Quantum Max Cut on a tree with 6 vertices, with weights

On 6 qubits, hᵢⱼ = (1 − SWAPᵢⱼ)/2 projects on a singlet. Bound the top eigenvalue λ of Σ w hᵢⱼ over the 5 edges:
w = 3 on 2–3, 5–6
w = 2 on 1–2, 2–5, 4–5

Bounds are rounded outwards (lower ones down, upper ones up). Percentages come from the printed bounds, and the share of λ that the matching achieves is rounded down.

Any state's score bounds λ from below. A maximum cut, {1,3,5} | {2,4,6}, takes every edge, and scores 12/2 as a product state. Singlets on the matching 2–3, 5–6 leave 1/4 on the other edges, and score 6 + 6/4 = 7.5.

From above, a star of d edges has Σh ≤ (d+1)/2, so the positive parts of 2⟨h⟩ − 1 form a fractional matching. Its dual, yᵢ + yⱼ ≥ w with y = 3 on {2,5} (0 elsewhere), gives λ ≤ (12 + 6)/2 = 9.

Squares of Hermitian operators are nonnegative, and expand by h² = h and {hᵢⱼ, hᵢₖ} = (hᵢⱼ + hᵢₖ − hⱼₖ)/2. Images are under (1 4)(2 5)(3 6).
  (5 − 2h₁₂ − 4h₂₃ − h₂₅)² = 25 − 11h₁₂ − 18h₂₃ − 6h₂₅ − 4h₁₃ − h₁₅ − 2h₃₅, weight 10, 2 images
  (7 − 3h₁₂ − 5h₂₃ − h₂₅)² = 49 − 24h₁₂ − 35h₂₃ − 9h₂₅ − 7.5h₁₃ − 1.5h₁₅ − 2.5h₃₅, weight 7, 2 images
  (9 − 4h₁₂ − 7h₂₃ − 2h₂₅)² = 81 − 38h₁₂ − 56h₂₃ − 21h₂₅ − 14h₁₃ − 4h₁₅ − 7h₃₅, weight 8, 2 images
The weighted sum is ≥ 0, with constant 2×10×25 + 2×7×49 + 2×8×81 = 2482. Dropping non-edges, each coefficient of −h should reach 291w:
  1–2, 4–5: 10×11 + 7×24 + 8×38 = 582
  2–3, 5–6: 10×18 + 7×35 + 8×56 = 873
  2–5: 2×10×6 + 2×7×9 + 2×8×21 = 582
So λ ≤ 2482/291 < 8.5293.

Diagonalization certifies 8.40565 ≤ λ ≤ 8.40566. Measured from the lower end, the stars are 7.1% off and these squares 1.5%. At level k of a hierarchy, a semidefinite program finds the best sum of squares of degree-k polynomials in Paulis or swaps:
  Pauli level 1 (9 moments): λ ≤ 12.0001, 43% off
  swap level 1 (36 moments): λ ≤ 8.40632, 0.0080% off
  Pauli level 2 (36 moments): λ ≤ 8.40566, <0.001% off
  swap level 2 (47 moments, 0.1 s): λ ≤ 8.40566, <0.001% off

Total spin 3 scores 0. For each lower total spin S, the top eigenvalue, and its bound from swap level 1 with ⟨hS²⟩ = S(S+1)⟨h⟩ imposed:
  S = 2, irrep [5,1], dimension 6 − 1 = 5: x/2 ≈ 5.320, where x³ − 14x² + 38x − 24 = 0; bound 5.321
  S = 1, irrep [4,2], dimension 15 − 6 = 9: 8.236; bound 8.250
  S = 0, irrep [3,3], dimension 20 − 15 = 5: x/2 ≈ 8.406, where x⁴ − 38x³ + 488x² − 2424x + 3504 = 0; bound 8.406
Only S = 0 has a bound reaching λ.

By the printed squares alone, the matching achieves 7.5/8.5293 ≥ 87.9% of λ.